Bound states of a network with seven attractive vertices and one lead

The wires are AB, AC, AD, BE, DG, EF, FH, HI of length 1; CG, HJ of length 2. A half-infinite lead starts at F. A continuous ψ has the energy ∫ψ′² + Σαψ(vertex)², with α = −1 at A, B, C, D, E, G and J; α = 0 at F, H and I. Count the levels λ = −κ² below the continuum, and bound them.

Bounds on λ and κ are rounded outwards (lower ones down, upper ones up), and for the supersolution κ coth κℓ is rounded down and κ/sinh κℓ up. Percentages and factors come from the printed bounds, and are rounded up.

For given vertex values, named after the vertices, the least energy is approached with ψ linear on the wires and nearly constant on the leads:

2A² + B² + C²/2 + D² + E² + 2F² + G²/2 + 5H²/2 + I² − J²/2 − 2AB − 2AC − 2AD − 2BE − CG − 2DG − 2EF − 2FH − 2HI − HJ
= (I − H)² − (1/2)(J + H)² + 2(H − F/2)² + (3/2)(F − 2E/3)² + (1/3)(E − 3B)² − 2(B + A/2)² + (5/2)(A − 2C/5 − 2D/5)² + (1/10)(C − 4D − 5G)² − (D + 3G)² + 7G².

With three negative squares, there are exactly three negative levels.

Cutting every wire at its midpoint lowers all levels, and forcing ψ = 0 at a vertex's neighbours raises the lowest. Either way, each attractive vertex is left at the centre of a star, whose κ solves one equation.

vertex | cut star | pinned star
A | κ[3 tanh(κ/2)] = 1, κ ≤ 0.84 | unbound: Σ1/ℓ = 3 ≥ 1
B, D, E | κ[2 tanh(κ/2)] = 1, κ ≤ 1.044 | unbound: Σ1/ℓ = 2 ≥ 1
C, G | κ[tanh(κ/2) + tanh(κ)] = 1, κ ≤ 0.888 | unbound: Σ1/ℓ = 3/2 ≥ 1
J | κ[tanh(κ)] = 1, κ ≤ 1.2 | κ[coth(2κ)] = 1, κ ≥ 0.957

So −1.44 ≤ λ₁ ≤ −0.915.

For given vertex values, the least energy plus κ²∫ψ² is a quadratic form. Its matrix Q has the diagonal α + κ×(leads) + Σκ coth κℓ and the off-diagonals −κ/sinh κℓ. At κ = 1, (κ coth κℓ, κ/sinh κℓ) is (1.313, 0.851) for ℓ = 1; (1.037, 0.276) for ℓ = 2. Rounded down and applied to (5, 5, 4, 5, 4, 2, 4, 3, 2, 23), Q gives

A: 2.939×5 − 0.851×(5 + 4 + 5) = 2.781
B: 1.626×5 − 0.851×(5 + 4) = 0.471
C: 1.350×4 − 0.851×5 − 0.276×4 = 0.041
D: 1.626×5 − 0.851×(5 + 4) = 0.471
E: 1.626×4 − 0.851×(5 + 2) = 0.547
F: 3.626×2 − 0.851×(4 + 3) = 1.295
G: 1.350×4 − 0.276×4 − 0.851×5 = 0.041
H: 3.663×3 − 0.851×(2 + 2) − 0.276×23 = 1.237
I: 1.313×2 − 0.851×3 = 0.073
J: 0.037×23 − 0.276×3 = 0.023

Such a positive vector with no negative row (a supersolution) makes Q positive semidefinite, so λ₁ ≥ −1. In general Q has one negative pivot for each level below −κ². Take the pivots from A to J.

At κ = 0.989 they are 2.92, 1.36, 1.04, 1.23, 1.02, 2.89, 0.508, 3.38, 1.09, 5.4×10⁻⁵, and at 0.988 the negative one is J's −0.00092, so −0.9782 ≤ λ₁ ≤ −0.9761.
At κ = 0.907 they are 2.78, 1.25, 0.881, 1.06, 0.795, 2.47, 0.0057, 0.470, −0.368, 0.629, and at 0.906 the negative ones are G's −0.0030 and J's −0.056, so −0.8227 ≤ λ₂ ≤ −0.8208.
At κ = 0.552 they are 2.30, 0.806, 0.202, −1.08, 2.04, 2.31, 0.117, 0.290, −2.02, 0.0057, and at 0.551 the negative ones are D's −1.1, I's −4.9 and J's −0.060, so −0.3048 ≤ λ₃ ≤ −0.3036.

Against those upper bounds, κ² of the deepest cut stars overstates the binding energies by at most 48%, 33% and a factor of 3.6, and the supersolution, with κ set just above the numerical ground state's, overstates the first by at most 2.5%.

With R the inverse of the zero-energy form's matrix, changing one α by −1/Rᵥᵥ makes that form singular, and a level passes through zero.

vertex | α | Rᵥᵥ | the count becomes
A | −1 | 2/7 | 4 for α < −9/2
B | −1 | −3/7 | 2 for α ≥ 4/3
C | −1 | 1 | 4 for α < −2
D | −1 | 2/7 | 4 for α < −9/2
E | −1 | −6/7 | 2 for α ≥ 1/6 ≈ 0.167
F | 0 | 2/7 | 4 for α < −7/2
G | −1 | 1/7 | 4 for α < −8
H | 0 | 4/7 | 4 for α < −7/4
I | 0 | 11/7 | 4 for α < −7/11 ≈ −0.636
J | −1 | −10/7 | 2 for α ≥ −3/10 ≈ −0.300